Concavity between exact solutions for a sextic potential on the line

(a) A particle on the line has H = −d²/dx² + V with V = x⁶/16 + x⁴/4 − 5x²/4 (ħ²/2m = 1). E₀ is its lowest energy. Enclose E₀ using nearby potentials whose lowest states are known in closed form.
(b) As in (a), with V = x⁶ + x⁴ − 23x²/4.

Bounds, including those on roots, are rounded outwards (lower ones down, upper ones up). Gaps and percentages come from the rounded numbers as printed.

(a) The ground state has no node, so work among even states. By symmetry all formulas are written for x > 0.

Let λ be the coefficient of x² in V, here −5/4. The lowest level E(λ) is a minimum of linear functions, so it is concave. With φ = e^(−x⁴/16 − x²/4),
  Hφ = [(λ + 1/2)x² + 1/2]φ
  H(x²φ) = [(λ + 3/2)x⁴ + 5x²/2 − 2]φ
  H(x⁴φ) = [(λ + 5/2)x⁶ + 9x⁴/2 − 12x²]φ
At λ = −N − 1/2, H keeps polynomials of degree N in x², times φ. The N + 1 eigenfunctions so found have at most N nodes in x > 0, so they are the lowest.

N = 0, λ = −1/2: E = 1/2.

N = 1, λ = −3/2: the matrix [[1/2, −2], [−1, 5/2]] has the characteristic polynomial E² − 3E − 3/4, with lowest root 3/2 − √3, between −0.2321 and −0.232.

N = 2, λ = −5/2: the matrix [[1/2, −2, 0], [−2, 5/2, −12], [0, −1, 9/2]] has the characteristic polynomial (2E + 3)(4E² − 36E + 49)/8, with lowest root −3/2.

The chord from N = 0 to 1 lies under the curve, so E₀ ≥ (1/4)(0.5) + (3/4)(−0.2321) ≥ −0.0491. The chord from N = 2 to 1, continued, lies over it: E₀ ≤ (5/4)(−0.232) − (1/4)(−1.5) ≤ 0.085.

A trial state does better. Take ψ = (1 + x²)φ with φ = e^(−3x²/4), so that ψ′/φ = x/2 − 3x³/2. Averaging over the normalized φ², ⟨xⁿ⁺²⟩/⟨xⁿ⟩ = (n + 1)/3, so ⟨x²⟩ = 1/3, ⟨x⁴⟩ = 1/3, ⟨x⁶⟩ = 5/9, ⟨x⁸⟩ = 35/27 and ⟨x¹⁰⟩ = 35/9. Then
  norm = ⟨x⁴ + 2x² + 1⟩ = 1/3 + 2/3 + 1 = 2
  kinetic = ⟨9x⁶/4 − 3x⁴/2 + x²/4⟩ = 5/4 − 1/2 + 1/12 = 5/6
  potential = ⟨x¹⁰/16 + 3x⁸/8 − 11x⁶/16 − 9x⁴/4 − 5x²/4⟩ = 35/144 + 35/72 − 55/144 − 3/4 − 5/12 = −59/72
and E₀ ≤ (5/6 − 59/72)/2 = 1/144 < 0.0070.

So −0.0491 ≤ E₀ ≤ 0.0070, a gap of 5.1% of the zero-point energy (1.09). Numerically (uncertified) E₀ ≈ −0.01384. On the same scale the lower bound misses it by 3.2%, and the upper bounds 0.0850 and 0.0070 by 9.1% and 1.9%.

(b) Let λ be the coefficient of x² in V, here −23/4. With φ = e^(−x⁴/4 − x²/4),
  Hφ = [(λ + 11/4)x² + 1/2]φ
  H(x²φ) = [(λ + 27/4)x⁴ + 5x²/2 − 2]φ
  H(x⁴φ) = [(λ + 43/4)x⁶ + 9x⁴/2 − 12x²]φ
At λ = −4N − 11/4, H keeps polynomials of degree N in x², times φ.

N = 0, λ = −11/4: E = 1/2.

N = 1, λ = −27/4: the matrix [[1/2, −2], [−4, 5/2]] has the characteristic polynomial (2E − 9)(2E + 3)/4, with lowest root −3/2.

N = 2, λ = −43/4: the matrix [[1/2, −2, 0], [−8, 5/2, −12], [0, −4, 9/2]] has the characteristic polynomial E³ − 15E²/2 − 197E/4 + 723/8, with lowest root between −5.2278 and −5.2277.

The chord from N = 0 to 1 lies under the curve, so E₀ ≥ (1/4)(0.5) + (3/4)(−1.5) ≥ −1. The chord from N = 2 to 1, continued, lies over it: E₀ ≤ (5/4)(−1.5) − (1/4)(−5.2278) ≤ −0.568.

A trial state does better. Take ψ = (1 + 2x²)φ with φ = e^(−5x²/4), so that ψ′/φ = 3x/2 − 5x³. Averaging over the normalized φ², ⟨xⁿ⁺²⟩/⟨xⁿ⟩ = (n + 1)/5, so ⟨x²⟩ = 1/5, ⟨x⁴⟩ = 3/25, ⟨x⁶⟩ = 3/25, ⟨x⁸⟩ = 21/125 and ⟨x¹⁰⟩ = 189/625. Then
  norm = ⟨4x⁴ + 4x² + 1⟩ = 12/25 + 4/5 + 1 = 57/25
  kinetic = ⟨25x⁶ − 15x⁴ + 9x²/4⟩ = 3 − 9/5 + 9/20 = 33/20
  potential = ⟨4x¹⁰ + 8x⁸ − 18x⁶ − 22x⁴ − 23x²/4⟩ = 756/625 + 168/125 − 54/25 − 66/25 − 23/20 = −8491/2500
and E₀ ≤ (33/20 − 8491/2500)/(57/25) = −2183/2850 < −0.765.

So −1.000 ≤ E₀ ≤ −0.765, a gap of 8.1% of the zero-point energy (2.91). Numerically (uncertified) E₀ ≈ −0.8750. On the same scale the lower bound misses it by 4.3%, and the upper bounds −0.568 and −0.765 by 11% and 3.8%.